Weighted clusters for a compass-type model on the diamond-decorated triangular lattice, K = (−1, −1, −1)

Spins 1/2 with Pauli matrices σ = (X, Y, Z) sit on the infinite triangular lattice with every bond replaced by a bonded pair of sites, each joined to both its ends. Its 2D cell has seven sites (A, B1 to B6), and B1(0,1) is B1 shifted by (0,1) cells. Each cell's 15 bonds form three symmetry classes:
class 1, K₁ = −1: x-bonds A–B1, A–B2, A–B3, A–B4, A–B5, A–B6 (making six-arm stars)
class 2, K₂ = −1: y-bonds A–B1(0,1), A–B2(1,−1), A–B3(−1,0), A–B4(−1,0), A–B5(1,−1), A–B6(0,1) (making six-arm stars)
class 3, K₃ = −1: x-bonds B1–B6, B2–B5, B3–B4 (making dimers)
H = Σ K σᵞᵢσᵞⱼ counts each bond once. Here γ is the bond's own axis. Bound the ground-state energy per site, e.

Bounds are rounded outwards (lower ones down, upper ones up). Gaps and percentages come from the printed numbers.

Let k₁, k₂, k₃ be the means of ⟨σᵞσᵞ⟩ over each class. Then e = −(6/7)k₁ − (6/7)k₂ − (3/7)k₃. A site's half of its bonds splits by axis into anticommuting sums, with norms (3, 3) at A and (1, 0.5) at B1. Their squares add, so e ≥ −(1/7)√(3² + 3²) − (6/7)√(1² + 0.5²) ≥ −1.5645.

Any state bounds e from above. These repeat a unit along the given cell vectors, perhaps with commuting or disjoint gates on top, so that interval arithmetic can evaluate them on the infinite lattice.
optimized unit | repeated by | e ≤
seven unentangled spins | (1,0) (0,1) | −1.2857
seven spins with 15 commuting gates exp(−iθSᶻSᶻ), one a bond, in local axes | (1,0) (0,1) | −1.3404
one 15-site and one 13-site cluster | (2,0) (0,2) | −1.3236
one 15-site and one 13-site cluster joined by three 4-site gates | (2,0) (0,2) | −1.3388

For Anderson's cluster bound, spread one cell's total couplings, −6 for k₁, −6 for k₂ and −3 for k₃, over the matching terms in a cluster, to make an operator W. Averaged over its symmetry copies, ⟨W⟩ = 7e in the ground state, so e ≥ λ/7 for its lowest eigenvalue λ. The weights can be tuned, and other terms added with weights that cancel over equivalent places, since neither changes that average. These are five of 38 clusters tried with tuned weights, each the best trade-off of bound and simplicity in its size range, except III, picked as a weaker contrast:
I, a triangle with two of its eleven neighbours and one further site: A, B1, B6, B1(0,1), B6(0,1), A(0,1)
II, a class-2 bond with six of its twelve neighbours: A, B1(0,1), B6(0,1), A(0,1), B1, B6, B3(−1,0), B2(1,−1)
III, A with six of its twelve neighbours and three further sites: A, B1, B2, B3, B4, B5, B6, A(1,0), A(0,−1), A(−1,1)
IV, a triangle with seven of its eleven neighbours and one further site: A, B1, B6, A(0,−1), B1(0,1), B6(0,1), A(0,1), B3(−1,0), B4(−1,0), B2(1,−1), B5(1,−1)
V, a triangle with seven of its eleven neighbours and three further sites: A, B1, B6, A(0,−1), B1(0,1), B6(0,1), A(0,1), B3(−1,0), B4(−1,0), B2(1,−1), B5(1,−1), A(−1,0), A(1,−1)

The table has certified lower bounds on e, with the number of free weights in brackets. The gap is from a row's best bound to the best trial state's energy, relative to that energy's magnitude, 1.3404.
cluster | sites | bonds by class | equal weights | tuned weights | added pair terms | added four-site terms | gap | seconds
I | 6 | 4+2+2 | −1.5147 | −1.4384 (2) | −1.4037 (6) | none free | 4.7% | 0.3
II | 8 | 4+4+2 | −1.5408 | −1.4089 (6) | −1.3809 (30) | not run | 3.0% | 0.4
III | 10 | 6+6+3 | −1.4975 | none free | none free | none free | 12% | 0.2
IV | 11 | 4+8+4 | −1.4497 | −1.3836 (5) | −1.3496 (24) | not run | 0.69% | 3
V | 13 | 8+8+4 | −1.4390 | −1.3663 (6) | −1.3487 (45) | not run | 0.62% | 21
On V, tuned weights close 74% of the gap from −1.4390 and added pair terms 18%. The 8 sites of II beat the 10 of III by 0.1166.

Number the sites of V from 1 to 13. Each row's terms share its weight evenly.
for | terms | equal weight | mean in a ground state of that W | tuned weight
k₁ | 1–2, 1–3 | −1.5 | 0.622 | −5.1
k₁ | 5–7, 6–7 | −1.5 | 0.930 | −0.3
k₁ | 8–12, 9–12, 10–13, 11–13 | −3 | 0.930 | −0.6
k₂ | 1–5, 1–6 | −1.5 | 0.343 | −1.7
k₂ | 1–8, 1–9, 1–10, 1–11 | −3 | 0.343 | −3.3
k₂ | 2–4, 3–4 | −1.5 | 0.606 | −1
k₃ | 2–3 | −0.75 | 0.695 | −0.1
k₃ | 5–6 | −0.75 | 0.882 | −1
k₃ | 8–9, 10–11 | −1.5 | 0.882 | −1.9
Equal weights let k₁ be 0.622 on 1–2 but 0.930 on the equivalent 8–12. Tuning gives these two terms the weights −2.6 and −0.15, and both means become 0.878 in a mixture of the tuned W's lowest states. With these rounded weights, interval Cholesky factorization proves W ≥ −9.5644, so e ≥ −1.3664. The table's −1.3663 comes from a separate certificate, with the weights tuned to seven decimals.

The best lower bound is the table's entry for V with added pair terms, whose certificate isn't printed. So −1.3487 ≤ e ≤ −1.3404, which is 0.0547 to 0.0630 below the unentangled state's −1.2857.
uncertified mean | optimum of cluster V | best trial state | difference × coefficient in e
k₁ | 0.9099 | 0.9419 | −0.0274
k₂ | 0.1851 | 0.1302 | 0.0471
k₃ | 0.9570 | 0.9833 | −0.0113
The last column adds up to 0.0084, which differs from cluster V's gap of 0.0083 owing to rounding.

Retuning cluster IV, without added terms, at other values of K₃ gives these bounds, beside its uncertified means:
K₃ | e ≥ | k₁ | k₂ | k₃
−1.75 | −1.6865 | 0.92 | 0.21 | 0.96
−1.5 | −1.5844 | 0.91 | 0.23 | 0.95
−1.25 | −1.4833 | 0.89 | 0.25 | 0.94
−0.75 | −1.2863 | 0.84 | 0.33 | 0.89
−0.5 | −1.1933 | 0.79 | 0.40 | 0.84
0 | −1.0445 | 0.54 | 0.68 | 0.48
Used as a trial state at another K₃, the original ground state has energy e + ((3/7)k₃)(K₃ + 1), which can't be below that row's bound. Since e ≤ −1.3404, K₃ = 0 gives k₃ ≥ (−1.0445 + 1.3404)/(3/7) ≥ 0.690.